Temple's bound for H₉⁸⁺ as a centred hexagonal bipyramid

Nucleus 1 (charge 1) is at (0,0,0); nuclei 2–7 (charge 1) are at height z = 0, 4 from the z axis, at azimuths 0°, 60°, …, 300°; nucleus 8 (charge 1) is at (0,0,4); nucleus 9 (charge 1) is at (0,0,−4). They are held fixed. An electron in ℝ³, at distances r₁, …, r₉ from them, has H = −½Δ − 1/r₁ − … − 1/r₉ in atomic units. We enclose its ground energy E from a trial function's mean ⟨H⟩ and variance σ².

Bounds are rounded outwards (lower ones down, upper ones up), and gaps come from the printed numbers. Each basis's ⟨H⟩ and Eckart's numerator are rounded up, and ρ and Eckart's denominator down.

The point group D₆h makes the sites within {2–7} and {8,9} equivalent. The distances, which the sums use unrounded, are
site | to 1 | to 2–7 | to 8,9 | others' charge/distance, summed | ⟨H⟩ in its 1s orbital
1 | – | 4 (×6) | 4 (×2) | 2.00 | −2.50
2 | 4 | 4 (×2), 6.93 (×2), 8 | 5.66 (×2) | 1.52 | −2.02
8 | 4 | 5.66 (×6) | 8 | 1.44 | −1.94

The ground state has no node, so the group leaves it unchanged, and all trial functions below are invariant too. If ρ is at most the next level of that symmetry, then ⟨(H−E)(H−ρ)⟩ ≥ 0, so E ≥ ⟨H⟩ − σ²/(ρ − ⟨H⟩) once ⟨H⟩ < ρ. Birman–Schwinger with N Sturmian shells on each of the 9 sites and a bounded tail certifies these floors under the first three such levels:
N | lowest | second | third | time
2 | −6.73 | −6.73 | −6.73 | 10 ms
4 | −3.39 | −3.39 | −3.39 | 10 ms
6 | −2.62 | −2.42 | −2.35 | 20 ms
8 | −2.54 | −2.18 | −2.06 | 30 ms
12 | −2.52 | −2.11 | −1.98 | 0.1 s
20 | −2.506 | −2.090 | −1.959 | 3.1 s
So take ρ = −2.09.

As a first trial function u, add up
3e^(−0.1r₁²) + 10e^(−0.5r₁²) + 8e^(−3r₁²);
e^(−3rᵢ²) for i = 2–7.
With T = −½Δ and V = T − H, normalized u has ⟨T⟩ = 0.481, ⟨V⟩ = 2.971, ‖Tu‖² = 0.922, 2⟨Tu,Vu⟩ = 4.218 and ⟨V²⟩ = 9.745. So ⟨H⟩ is in [−2.490, −2.489] and σ² = ‖Hu‖² − ⟨H⟩² ≈ 0.922 − 4.218 + 9.745 − 6.197, from unrounded integrals, is at most 0.254, which gives E ≥ −2.490 − 0.254/0.399 ≥ −3.13.

Now give each site Gaussians with exponents 0.025×2.5ʲ, j = 0–31 for s, 1–10 for p, 1–6 for d and 2–4 for f, and keep their combinations of that symmetry; the interval integrals take 14 s. Temple uses the Ritz vector, and Lehmann's bound is Temple's maximized over the basis, which grows in j or in angular momentum, whichever gives the smaller σ². The split is the percentage of σ² within 0.12 of a site, from 0.12 to 1.2, and beyond 1.2 (uncertified).
basis | size | ⟨H⟩ | σ² ≤ | split | Temple | Lehmann | its gap/(−E)
s, j≤3 | 12 | −2.457 | 0.270 | 39/53/8 | −3.20 | −2.94 | 19%
s, j≤6 | 21 | −2.501 | 0.185 | 87/12/1 | −2.96 | −2.78 | 11%
s, j≤10 | 33 | −2.5025 | 0.0384 | 93/3/4 | −2.596 | −2.583 | 3.2%
s, j≤15 | 48 | −2.5025 | 0.00633 | 62/15/23 | −2.518 | −2.517 | 0.58%
s, j≤20 | 63 | −2.50259 | 0.00285 | 15/34/51 | −2.5095 | −2.5072 | 0.18%
sp, j≤20 | 83 | −2.50357 | 0.00112 | 37/12/51 | −2.5063 | −2.5059 | 0.093%
spd, j≤20 | 107 | −2.50384 | 0.000486 | 81/4/15 | −2.5051 | −2.5049 | 0.042%
spd, j≤25 | 122 | −2.503845 | 0.000137 | 33/14/53 | −2.50418 | −2.50412 | 0.011%
spdf, j≤25 | 131 | −2.503861 | 7.08×10⁻⁵ | 59/12/29 | −2.50404 | −2.50401 | 0.0060%
spdf, j≤31 | 149 | −2.5038614 | 3.53×10⁻⁵ | 18/25/57 | −2.503947 | −2.503918 | 0.0023%
In the last row Temple's bound is 3.53×10⁻⁵/0.414 ≈ 8.5×10⁻⁵ under ⟨H⟩, and beats the Sturmian floor −2.506.

Raising the top exponent from 238 to 23283 divides σ² by 6.1 and lifts Temple's bound by 0.078, while the unrounded ⟨H⟩ moves by 5×10⁻⁶. A missing cusp costs variance in proportion to (charge × ψ)² at the site. The best ψ has |ψ| = 0.56 at {1}, |ψ| = 0.039 at {2–7} and |ψ| = 0.028 at {8,9}, which, counting every site, predicts shares of 97%, 3% and <1%; within 0.12 of the sites, the row s, j≤10 has 97%, 3% and <1% (rounded to total 100%). In the row s, j≤20, Lehmann's vector cuts Temple's error, measured from −2.5038614, 1.7-fold although only 96% of it is the wanted state; 4% is the last row's second Ritz state, at −2.09.

Leaving out some of the 149 functions moves the two unrounded bounds as follows:
left out | ⟨H⟩ rises by | Lehmann falls by
j>10 | 5.8×10⁻⁶ | 0.066
exponents up to 0.0625 | 2.6×10⁻⁶ | 2.5×10⁻⁵
p | 0.00034 | 0.00094
d | 0.00025 | 0.00083
f | 1.6×10⁻⁵ | 0.00011
those on {1} | 0.079 | 0.026
those on {2–7} | 0.0026 | 0.0013
those on {8,9} | 0.00048 | 0.00099

The second level's floor from N = 4, −3.39, is under E itself and can't serve as ρ. With ρ = −2.42 from N = 6, Temple's last gap would be 0.00042 in place of 8.5×10⁻⁵. Ignoring symmetry, ρ couldn't exceed the first excited level, about −2.146 (uncertified), which would widen the gap at least 1.1-fold. Lehmann's method with two levels under ρ = −1.96 gives E ≥ −2.503904. Its floor for the second level of this symmetry, with the second Ritz value, puts that level in [−2.08567, −2.08544], which is [0.41819, 0.41847] above E. By Eckart's inequality, at most (⟨H⟩ − E)/(ρ − E) ≤ 4.3×10⁻⁵/0.413 ≤ 0.00011 of the last Ritz vector's squared norm lies outside the true state. Altogether −2.503904 ≤ E ≤ −2.5038614.